Certified correlations of a spin-(½, ½, ½, 1, ½) Heisenberg strip with five sites, one hexagon and one pendant spin per cell

Each cell n ∈ ℤ has spins aₙ, bₙ, cₙ, dₙ and fₙ of lengths ½, ½, ½, 1 and ½ (ħ = 1), and

H = Σₙ [2 aₙ·bₙ + aₙ·dₙ + dₙ·bₙ₊₁ + bₙ·cₙ + cₙ·aₙ₊₁ + dₙ·fₙ].

Bound the mean of O = bₙ·dₙ, averaged over n, in every ground state, and then other correlations.

Bounds, including those on probabilities, are rounded outwards (lower ones down, upper ones up). Widths and probabilities come from the printed bounds.

The spectrum of O runs from −1 to 0.5. A matrix-product state of bond dimension χ = 48 has energy at most U = −3.6828 per cell. A ground state of H is a trial state for H + tΣₙO, so if that operator's energy is at least L(t), then t⟨O⟩ ≥ L(t) − U.

For t = 0.5, that operator is the sum of the translates of

K = 2 a₂·b₂ + a₂·d₂ + d₁·b₂ + b₂·c₂ + c₁·a₂ + d₁·f₁ + 0.5 b₂·d₂.

The lowest sectors of K begin at −3.6942 for total spin ½, −3.634 for 3/2 and −2.783 for 5/2. So ⟨O⟩ ≥ (−3.695 + 3.6828)/0.5 ≥ −0.025.

Averaged over translations, any state's density matrix on the consecutive sites a₁, b₁, c₁, d₁, f₁, a₂, b₂, c₂, d₂, f₂ (written a₁…f₂) has equal marginals on its first and last five spins. Minimizing the energy over all such matrices, at round values of t picked with hindsight from the optimization below, gives:

t | L(t) | ⟨O⟩
−10 | −8.568 | ≤ 0.489
−5 | −6.103 | ≤ 0.485
−2 | −4.665 | ≤ 0.492
0.5 | −3.653 | ≥ 0.059
1 | −3.605 | ≥ 0.077
2 | −4.162 | ≥ −0.240

With t optimized for each side, and shown rounded, the interval closes as follows. Each row rests on separate certificates, which are not printed. At infinite t, H drops out, which leaves a bound on O alone, such as an end of its spectrum. Any |t| of 100 or more is also shown as infinite. Widths are fractions of the operator's spectral range.

best cluster tried of each length, by L(0) | L(0) | best t (lower, upper) | ⟨O⟩ | width | time
c₁…d₂ | −3.880 | 0.746, −∞ | 0.071 to 0.5 | 29% | 0.3 s
b₁…d₂ | −3.847 | 0.744, −∞ | 0.072 to 0.5 | 29% | 0.6 s
a₁…d₂ | −3.807 | 0.76, −3.9 | 0.098 to 0.484 | 26% | 1 s
a₁…f₂ | −3.807 | 0.764, −3.9 | 0.100 to 0.484 | 26% | 3 s

Without any U, a₁…f₂ allows −1 to 0.5; with U = −2.49999 (χ = 1), −0.831 to 0.5; with U = −3.317 (χ = 2), −0.275 to 0.5; with U = −3.584 (χ = 4), −0.017 to 0.498; with U = −3.664 (χ = 8), 0.076 to 0.488.

The same method bounds other means. The last two columns, from the density matrix that gives L(0) and from the trial state, are uncertified.

operator | spectral range | proved on a₁…f₂ | width | at L(0) | trial state
aₙ·bₙ | 1 | −0.556 to −0.174 | 38% | −0.383 | −0.420
aₙ·dₙ | 1.5 | −0.858 to −0.371 | 32% | −0.646 | −0.598
bₙ·cₙ | 1 | −0.573 to −0.191 | 38% | −0.396 | −0.347
dₙ·fₙ | 1.5 | −1 to −0.763 | 16% | −0.957 | −0.951
cₙ·dₙ | 1.5 | −0.758 to −0.120 | 43% | −0.465 | −0.486
fₙ·aₙ₊₁ | 1 | −0.326 to 0.026 | 35% | −0.147 | −0.149
aₙ·cₙ | 1 | 0.072 to 0.25 | 18% | 0.220 | 0.214
bₙ·dₙ | 1.5 | 0.100 to 0.484 | 26% | 0.358 | 0.349
cₙ·fₙ | 1 | 0.0009 to 0.243 | 24% | 0.164 | 0.173

These averages over n have consequences. The spins aₙ and dₙ add up to ½ with mean probability 58.0 to 90.6%. The spins dₙ and fₙ are entangled for at least some n, as −0.763 < −0.5, the limit for separable states. The sign of ⟨fₙ·aₙ₊₁⟩ stays open.